Is there a complete gap above band 6 of a rectangular lattice with plane group pg?

An atom in the infinite continuum has H = −∇² + V with

V = 1.5 cos x − 2.5 sin x sin y − 2 sin 2x cos y.

The coordinates are the phases bᵢ·r of the cell's reciprocal basis, so ∇² = ∂x² + 1.5∂y², with energies in units of ħ²b₁²/2m. Reciprocal vectors G = (h, j) have integer entries, and |G|² = h² + 1.5j². Bound Δ = min E₇(k) − max E₆(k), over the whole Brillouin zone of the primitive cell.

Bounds are rounded outwards (lower ones down, upper ones up), and squared distances are rounded up. Percentages and bounds on Δ come from the printed numbers, unless marked “before rounding” or “by slope”.

Term by term V ≥ −(1.5×1 + 2.5×1 + 2×1) = −6, and subdividing the cell proves V ≥ v = −3.74. Treated as separate oscillators (uncertified), the wells give Δ ≈ 1.1.

well at (in units of π) | per primitive cell | V | curvatures κ | quanta √(2κ) | lowest level
(0.75, 0.77) | 2 | −3.73 | 3.43, 8.79 | 2.62, 4.19 | −0.33

Symmetry and time reversal leave 1/4 of the zone, a quadrilateral with corners Γ = (0, 0), X = (1/2, 0), Y = (0, 1/2) and S = (1/2, 1/2), where |k|² ≤ 5/8. Plane waves up to a cutoff give upper bounds. On the rest H(k) ≥ d(G) = (|G| − |k|max)² − 3.74. If every d exceeds 2.9, subtracting Σ V|G⟩⟨G|V/(d − 2.9) over them (Schur) gives a lower matrix, whose levels below 2.9 are lower bounds at every k. Where a coarse search puts the edges, the two matrices give:

G² up to | waves | least d | E₆ at Γ | E₇ at Γ
4 | 11 | (√5.5 − 0.791)² − 3.74 ≈ −1.3 | ≤ 2.529, no lower bound | ≤ 2.929, no lower bound
9 | 23 | (√10 − 0.791)² − 3.74 ≈ 1.9 | ≤ 2.106, no lower bound | ≤ 2.390, no lower bound
17.5 | 51 | (√22 − 0.791)² − 3.74 ≈ 11.5 | [2.0436, 2.0475] | [2.3388, 2.3458]
38.5 | 103 | (√40 − 0.791)² − 3.74 ≈ 26.9 | [2.045665, 2.045676] | [2.342738, 2.342746]

With 103 waves, the symmetry points and corners show that Δ ≤ 2.343 − 2.045 = 0.298:

k | levels for V = 0 | lower bands, roughly | E₆ | E₇
Γ | 0, 1 (×2), 3/2 (×2), 5/2 (×4) | −1.26, −0.66, 0.50, 0.72, 1.33 | [2.045, 2.046] | [2.342, 2.343]
X | 1/4 (×2), 7/4 (×4), 9/4 (×2) | −1.25, −0.69, 0.48, 0.93, 1.10 | [1.901, 1.902] | [2.600, 2.601]
Y | 3/8 (×2), 11/8 (×4), 27/8 (×2) | −1.01, −1.01, 0.61, 0.61, 1.63 | [1.627, 1.628] | [2.778, 2.779]
S | 5/8 (×4), 21/8 (×4) | −1.01, −1.01, 0.54, 0.54, 1.89 | [1.893, 1.894] | [2.618, 2.619]

In between, use that H(k) − |k|² is affine in k. Cut the domain into six cells and freeze the six lowest states of each centre. Their top Ritz value is at least E₆ and convex in k, so the corners prove E₆ ≤ 2.215:

corners | top Ritz value there
Γ, (0, 1/4), (1/4, 1/4) | 2.175, 1.767, 1.927
Γ, X, (1/4, 1/4) | 2.215, 2.075, 2.013
(0, 1/4), Y, (1/4, 1/4) | 1.751, 1.813, 1.996
(1/4, 1/4), Y, S | 2.021, 1.795, 2.140
(1/4, 1/4), X, (1/2, 1/4) | 2.049, 2.038, 2.009
(1/4, 1/4), (1/2, 1/4), S | 1.988, 2.043, 2.107

For E₇, cut the domain afresh, and in each cell add to the lower matrix a large multiple of the projector on the centre's six lowest states. That has rank six, so the least eigenvalue μ is still at most E₇. For any point c, μ − |k − c|² is concave in k, so its least value at the corners bounds the whole cell. With rounded entries this gives E₇ ≥ 2.218:

corners | μ there | c | squared distance to c | least difference
Γ, (0, 1/4), (1/4, 1/4) | 2.218, 2.339, 2.453 | Γ | 0, 0.094, 0.157 | 2.218
Γ, (1/4, 0), (1/4, 1/4) | 2.236, 2.336, 2.451 | Γ | 0, 0.063, 0.157 | 2.236
(0, 1/4), Y, (1/4, 1/4) | 2.337, 2.592, 2.349 | (0.1, 0.25) | 0.010, 0.104, 0.023 | 2.326
(1/4, 0), X, (1/4, 1/4) | 2.390, 2.517, 2.391 | (0.25, 0.12) | 0.022, 0.085, 0.026 | 2.365
(1/4, 1/4), Y, S | 2.301, 2.654, 2.407 | (0.29, 0.29) | 0.004, 0.151, 0.111 | 2.296
(1/4, 1/4), X, S | 2.455, 2.457, 2.321 | (0.5, 0.34) | 0.075, 0.174, 0.039 | 2.282

Conversely, E₆ ≥ 2.045665 at Γ and E₇ ≤ 2.342746 there too, so Δ ≤ 0.297081. The slack is the distance to that, as a share of its size. Now bisect the worst cell repeatedly, each half keeping its parent's bound if that is better. Here the corner values and distances aren't rounded. For comparison, the last column uses only that √(E + 3.74) has slope at most 1 in k, with at least as many cells.

cells | max E₆ ≤ | min E₇ ≥ | Δ ≥ | slack | time | Δ ≥, by slope
2 + 2 | 2.452 | 1.998 | −0.454 | 253% | 0.1 s | −3.775
6 + 6 | 2.215 | 2.218 | 0.003 | 99% | 0.6 s | −2.097
24 + 24 | 2.060 | 2.331 | 0.271 | 8.8% | 2.3 s | −0.810
100 + 100 | 2.045676 | 2.342738 | 0.297062 | 0.0064% | 8.1 s | −0.103

So 0.297062 ≤ Δ ≤ 0.297081, and the gap is complete. Before rounding, the cutoff's uncertainty in the two levels behind the upper bound makes up nearly all of this interval. Discarding the cells whose bounds rule them out puts the maximum within 0.0079 of Γ and the minimum within 0.032 of Γ, up to symmetry. The oscillator estimate is about 3.7 times the gap.

The same proof at other depths gives:

V scaled by | max E₆ | min E₇ | Δ
0.25 | [2.586, 2.588] | [2.072, 2.074] | [−0.516, −0.512]
0.5 | [2.438, 2.439] | [2.178, 2.180] | [−0.261, −0.258]
0.75 | [2.242, 2.243] | [2.301, 2.302] | [0.058, 0.060]
1 | [2.045665, 2.045676] | [2.342738, 2.342746] | [0.297062, 0.297081]

The gap opens between 0.5 and 0.75 times this depth.